An exciton in a dielectric quantum well

Both carriers lie in the midplane of a slab of width L = 1, with 4 times its surroundings' permittivity, so v = 1/r + 2Σ 0.6ⁿ/√(r² + n²) over n ≥ 1. In excitonic units the relative motion in the continuum plane has H = −½∇² + V, with V = −v. Enclose E, the lowest level with angular momentum m = 2.

Bounds are rounded outwards (lower ones down, upper ones up), and coefficients so as to lower each tangent and raise the parabola. Gaps and percentages come from the printed numbers.

On radial functions, with measure r dr, H = −½(d²/dr² + (1/r)d/dr) + 2/r² + V. Near 0, v ≈ 1/r + 1.833, and far out v ≈ 4/r − 15/r³. Since V ≥ −4/r, the Coulomb level with no nodes, n = 5/2, gives E ≥ −4²/(2·2.5²) = −32/25. V is convex in 1/r, so it lies above its tangent at r = 2.5, −0.304 − 2.479/r. Hence E ≥ −0.304 − 2.479²/(2·2.5²) ≥ −0.796. V is concave in r², so it lies below the parabola −1.462 + 0.0388r² that touches at r = 3.3. Its frequency is ω = √0.0776, so E ≤ −1.462 + 3ω ≤ −0.626.

The positive function ψ = r² (r + 1.3)^(1.066) exp(−1.23r) has
  Hψ/ψ = V − 0.75645 + 1.025/r + 3.36118/(r + 1.3) − 0.035178/(r + 1.3)².
Interval arithmetic shows that this exceeds −0.762 everywhere, so by Barta's theorem E does too.
Some values, each from the unrounded v:
r | r·v | V | tangent | parabola | Hψ/ψ
0.09 | 1.16 | −12.9 | −27.8 | −1.46 | 0.0939
0.3 | 1.53 | −5.11 | −8.57 | −1.46 | −0.363
0.8 | 2.23 | −2.79 | −3.40 | −1.44 | −0.670
2 | 3.06 | −1.53 | −1.54 | −1.31 | −0.758
3 | 3.37 | −1.12 | −1.13 | −1.11 | −0.758
5 | 3.66 | −0.732 | −0.800 | −0.492 | −0.751
8 | 3.83 | −0.479 | −0.614 | 1.02 | −0.746
20 | 3.97 | −0.198 | −0.428 | 14.1 | −0.746

Temple's E ≥ ⟨H⟩ − variance/(ρ − ⟨H⟩) needs a floor ρ under all but one level of m = 2. The tangent at r = 4.1, with n = 7/2, gives −0.134 − 3.015²/(2·3.5²) ≥ −0.506. That is used as ρ. The trial φ = r² (1 + 0.8r)exp(−1.2r) has Hφ = r² (1.84 − 0.576r)exp(−1.2r) + (V + 1/r)φ, so ⟨H⟩ ≈ 0.455172 − 1.209087 = −0.753915, the first term being kinetic, with variance 1.23e-4. Subtracting 1.23e-4/0.248 gives E ≥ −0.7545.

Lehmann's and Ritz's bounds from r² (1 + (α − 0.4)r)exp(−αr), with a geometric sequence of α chosen afresh in each row. The moments (uncertified) are Ritz's, and the variance is that of the mixture with the highest Temple bound. Gaps are relative to the binding at the best upper bound.
functions | first α | ratio | ⟨r⟩ | ⟨v⟩ | variance | lower | upper | gap/binding | seconds, given the α
1 | 1.2 | – | 3.07 | 1.21 | 1.2e-4 | −0.75442 | −0.75391 | 6.8e-4 | 0.01
2 | 1.2 | 3 | 3.08 | 1.21 | 6.1e-5 | −0.75417 | −0.75392 | 3.3e-4 | 0.01
3 | 1.2 | 1.2 | 3.03 | 1.22 | 3.7e-6 | −0.754098 | −0.754082 | 2.1e-5 | 0.01
5 | 1 | 1.2 | 3.03 | 1.22 | 7.4e-7 | −0.7540860 | −0.7540834 | 3.4e-6 | 0.02
8 | 1 | 1.2 | 3.03 | 1.22 | 3.9e-9 | −0.754083617 | −0.754083603 | 1.9e-8 | 0.03

So −0.754083617 ≤ E ≤ −0.754083603. Half of the variance comes from r < 1.8 with one function, and from r < 3.7 with 8. Relative to the binding energy, the earlier lower bounds fall short of the best upper one by 70% (Coulomb), 5.6% (tangent) and 1.0% (Barta).

Varying L:
L | tangent | parabola | lower | upper
0.35 | −1.081 | −0.798 | −1.03552 | −1.03551
0.7 | −0.902 | −0.694 | −0.85587 | −0.85586
1 | −0.796 | −0.626 | −0.75409 | −0.75408
1.4 | −0.696 | −0.556 | −0.65822 | −0.65821
2.8 | −0.4999 | −0.414 | −0.47610 | −0.47609